Local energies for the Ising model in a tilted field on a triangle with a tail

The bonds ⟨ij⟩ are 1–2, 1–3, 2–3, 3–4. With Pauli matrices, H = Σ J ZᵢZⱼ − Σ h Xᵢ − Σ b Zᵢ. Enclose the lowest eigenvalue E₀ for
  (a) J = 1; h = 1; b = 1
  (b) J = 1; h = 2; b = 1

Bounds are rounded outwards (lower ones down, upper ones up). Percentages come from the rounded numbers as printed.

(a) No off-diagonal element is positive, so by Perron–Frobenius some ground state is nonnegative and has every symmetry. Up to the site permutation (1 2), the amplitudes (with their weights) are ψ₁ on ↑↑↑↑ (1), ψ₂ on ↓↑↑↑ (2), ψ₃ on ↑↑↓↑ (1), ψ₄ on ↑↑↑↓ (1), ψ₅ on ↓↓↑↑ (1), ψ₆ on ↓↑↓↑ (2), ψ₇ on ↓↑↑↓ (2), ψ₈ on ↑↑↓↓ (1), ψ₉ on ↓↓↓↑ (1), ψ₁₀ on ↓↓↑↓ (1), ψ₁₁ on ↓↑↓↓ (2), ψ₁₂ on ↓↓↓↓ (1). The weight w counts the configurations that share an amplitude. H is symmetric for the squared norm Σ wψ², and ⟨H⟩ = Σ wψ(Hψ)/Σ wψ². On the amplitudes, H acts as
  (Hψ)₁ = −2ψ₂ − ψ₃ − ψ₄
  (Hψ)₂ = −ψ₁ − 2ψ₂ − ψ₅ − ψ₆ − ψ₇
  (Hψ)₃ = −ψ₁ − 4ψ₃ − 2ψ₆ − ψ₈
  (Hψ)₄ = −ψ₁ − 2ψ₇ − ψ₈
  (Hψ)₅ = −2ψ₂ − ψ₉ − ψ₁₀
  (Hψ)₆ = −ψ₂ − ψ₃ − 2ψ₆ − ψ₉ − ψ₁₁
  (Hψ)₇ = −ψ₂ − ψ₄ − 2ψ₇ − ψ₁₀ − ψ₁₁
  (Hψ)₈ = −ψ₃ − ψ₄ − 2ψ₁₁
  (Hψ)₉ = −ψ₅ − 2ψ₆ + 4ψ₉ − ψ₁₂
  (Hψ)₁₀ = −ψ₅ − 2ψ₇ − ψ₁₂
  (Hψ)₁₁ = −ψ₆ − ψ₇ − ψ₈ + 2ψ₁₁ − ψ₁₂
  (Hψ)₁₂ = −ψ₉ − ψ₁₀ − 2ψ₁₁ + 8ψ₁₂
The row sums are −4, −6, −8, −4, −4, −6, −6, −4, 0, −4, −2, 4, so E₀ ≥ −8 (Gershgorin).

For any positive ψ, the lowest level is a weighted average of the entry-by-entry ratios Hψ/ψ, as the overlap of ψ with that nonnegative ground state shows. So the least ratio is a lower bound (Barta), while ⟨H⟩ is an upper bound. ψ = (2, 2, 4, 2, 1, 2, 2, 2, 1, 1, 1, 1) gives Hψ = (−10, −11, −24, −8, −6, −12, −10, −8, −2, −6, −5, 4), with ratios −5, −5.5, −6, −4, −6, −6, −5, −4, −2, −6, −5, 4. The least gives E₀ ≥ −6, and ⟨H⟩ = (−20 − 44 − 96 − 16 − 6 − 48 − 40 − 16 − 2 − 6 − 10 + 4)/(4 + 8 + 16 + 4 + 1 + 8 + 8 + 4 + 1 + 1 + 2 + 1) = −150/29 ≤ −5.1724.

ψ = (7, 7, 19, 5, 4, 9, 5, 6, 3, 3, 3, 1) gives Hψ = (−38, −39, −107, −23, −20, −50, −28, −30, −11, −15, −15, −4), with ratios of about −5.43, −5.57, −5.63, −4.6, −5, −5.56, −5.6, −5, −3.67, −5, −5, −4. The least gives E₀ ≥ −107/19 ≥ −5.6316, and ⟨H⟩ = (−266 − 546 − 2033 − 115 − 80 − 900 − 280 − 180 − 33 − 45 − 90 − 4)/(49 + 98 + 361 + 25 + 16 + 162 + 50 + 36 + 9 + 9 + 18 + 1) = −762/139 ≤ −5.4820.

Hence −5.6316 ≤ E₀ ≤ −5.4820, a gap of 10% of the trial energy's depth below the best unsymmetrized configuration (at −4). Numerically (uncertified) E₀ ≈ −5.5028, so the lower bound has 86% of the slack.

(b) Now
  (Hψ)₁ = −4ψ₂ − 2ψ₃ − 2ψ₄
  (Hψ)₂ = −2ψ₁ − 2ψ₂ − 2ψ₅ − 2ψ₆ − 2ψ₇
  (Hψ)₃ = −2ψ₁ − 4ψ₃ − 4ψ₆ − 2ψ₈
  (Hψ)₄ = −2ψ₁ − 4ψ₇ − 2ψ₈
  (Hψ)₅ = −4ψ₂ − 2ψ₉ − 2ψ₁₀
  (Hψ)₆ = −2ψ₂ − 2ψ₃ − 2ψ₆ − 2ψ₉ − 2ψ₁₁
  (Hψ)₇ = −2ψ₂ − 2ψ₄ − 2ψ₇ − 2ψ₁₀ − 2ψ₁₁
  (Hψ)₈ = −2ψ₃ − 2ψ₄ − 4ψ₁₁
  (Hψ)₉ = −2ψ₅ − 4ψ₆ + 4ψ₉ − 2ψ₁₂
  (Hψ)₁₀ = −2ψ₅ − 4ψ₇ − 2ψ₁₂
  (Hψ)₁₁ = −2ψ₆ − 2ψ₇ − 2ψ₈ + 2ψ₁₁ − 2ψ₁₂
  (Hψ)₁₂ = −2ψ₉ − 2ψ₁₀ − 4ψ₁₁ + 8ψ₁₂
The row sums are −8, −10, −12, −8, −8, −10, −10, −8, −4, −8, −6, 0, so E₀ ≥ −12.

ψ = (4, 4, 6, 4, 3, 4, 4, 4, 2, 3, 3, 2) gives Hψ = (−36, −38, −56, −32, −26, −38, −36, −32, −18, −26, −22, −6), with ratios of about −9, −9.5, −9.33, −8, −8.67, −9.5, −9, −8, −9, −8.67, −7.33, −3. The least gives E₀ ≥ −19/2 = −9.5, and ⟨H⟩ = (−144 − 304 − 336 − 128 − 78 − 304 − 288 − 128 − 36 − 78 − 132 − 12)/(16 + 32 + 36 + 16 + 9 + 32 + 32 + 16 + 4 + 9 + 18 + 4) = −123/14 ≤ −8.7857.

ψ = (13, 13, 20, 10, 9, 13, 11, 10, 6, 8, 7, 4) gives Hψ = (−112, −118, −178, −90, −80, −118, −98, −88, −54, −70, −62, −24), with ratios of about −8.62, −9.08, −8.9, −9, −8.89, −9.08, −8.91, −8.8, −9, −8.75, −8.86, −6. The least gives E₀ ≥ −118/13 ≥ −9.0770, and ⟨H⟩ = (−1456 − 3068 − 3560 − 900 − 720 − 3068 − 2156 − 880 − 324 − 560 − 868 − 96)/(169 + 338 + 400 + 100 + 81 + 338 + 242 + 100 + 36 + 64 + 98 + 16) = −8828/991 ≤ −8.9081.

Hence −9.0770 ≤ E₀ ≤ −8.9081, a gap of 3.4% of the trial energy's depth below the best unsymmetrized configuration (at −4). Numerically E₀ ≈ −8.9151, so the lower bound has 96% of the slack.